Nucleation of superconductivity in a film in a stepped magnetic field

The linearized Ginzburg–Landau operator H = −∂²/∂x² + (−i∂/∂y − A(x))² acts in the continuum strip, with ∂ψ/∂x = ½ψ at x = 0 and ∂ψ/∂x = 0 at x = 2.5. The field B = A′ is 2 for 0 < x < 1.5 and 0 for 1.5 < x < 2.5, and A(0) = 0. Enclose E, the bottom of the spectrum.

Bounds are rounded outwards (lower ones down, upper ones up), and the least values of G and the parabolas' minima are rounded down. Gaps come from the printed numbers.

Here A = 2x and 3 in turn. For ψ = e^(iky)f(x), the potential for f is (A − k)², with lowest level E(k).

From above, take f = 8x − x² on 0 < x < 2.5.
x | ∫f² | ∫f′² | ∫Af² | ∫A²f²
0 to 1.5 | 8523/160 | 129/2 | 37503/320 | 310311/1120
1.5 to 2.5 | 34403/240 | 49/3 | 34403/80 | 103209/80
The best k is ⟨A⟩ ≈ 2.783285, with energy 0.4111 + 7.9708 − 7.7467, so E ≤ 0.636.

At k = 2.8, for any continuous F, expanding ∫(f′ + Ff)² ≥ 0 bounds E(k) by the least of G = F′ − F² + (A − 2.8)².
x | F | G | least
0 to 0.25 | −0.5 − 3.16x | 4.43 − 14.36x − 5.9856x² | 0.465
0.25 to 0.5 | −1.13 − 0.64x | 5.9231 − 12.6464x + 3.5904x² | 0.497
0.5 to 0.75 | −1.71 + 0.52x | 5.4359 − 9.4216x + 3.7296x² | 0.467
0.75 to 1 | −2.07 + x | 4.5551 − 7.06x + 3x² | 0.495
1 to 1.25 | −2.11 + 1.04x | 4.4279 − 6.8112x + 2.9184x² | 0.453
1.25 to 1.5 | −2.11 + 1.04x | 4.4279 − 6.8112x + 2.9184x² | 0.473
1.5 to 1.75 | −1.63 + 0.72x | −1.8969 + 2.3472x − 0.5184x² | 0.457
1.75 to 2 | −1.35 + 0.56x | −1.2225 + 1.512x − 0.3136x² | 0.463
2 to 2.25 | −1.19 + 0.48x | −0.8961 + 1.1424x − 0.2304x² | 0.467
2.25 to 2.5 | −1.1 + 0.44x | −0.73 + 0.968x − 0.1936x² | 0.467
The boundary terms have the right sign, as F(0) = −0.5 ≥ −0.5 and F(2.5) = 0 ≤ 0, so E(2.8) ≥ 0.453, against an uncertified estimate of 0.545.

A ranges from 0 to 3, and beyond those k the potential only rises. In between, E(k) − k² is a minimum of functions linear in k, so it's concave and lies above its chords. Fine step potentials bound E(k) at each node:
k | E(k) ≥ | parabola below E back to the last node (rounded) | its minimum
0 | 2.685 | – | –
1.9 | 1.068 | k² − 2.7511k + 2.6850 | 0.792 at 1.38
2.7 | 0.557 | k² − 5.2388k + 7.4116 | 0.550 at 2.62
2.83 | 0.544 | k² − 5.6300k + 8.4680 | 0.543 at 2.82
3 | 0.570 | k² − 5.6771k + 8.6012 | 0.543 at 2.84
The weakest stretch, 2.7 to 2.83, gives E ≥ 0.543.

Finite elements at k = 2.825 give E ≤ 0.544760. Adding nodes where the bound is weakest, with each E(k) bounded to five places:
nodes | weakest k | lower | gap/max abs(B) | seconds
2 | 1.85 | −0.8 | 0.67 | 0.05
4 | 2.83 | 0.5407 | 0.0020 | 0.08
7 | 2.82 | 0.544688 | 3.6e-5 | 0.1
With 7 nodes, the parabolas stay above the unrounded upper bound outside [2.8, 2.86], so any minimizing k lies there.

At k = 2.825, ⟨x⟩ ≈ 1.83, ⟨(A − k)²⟩ ≈ 0.182 and E″ ≈ 1.6, and the regions hold 0.2413 and 0.7587 of the state (uncertified).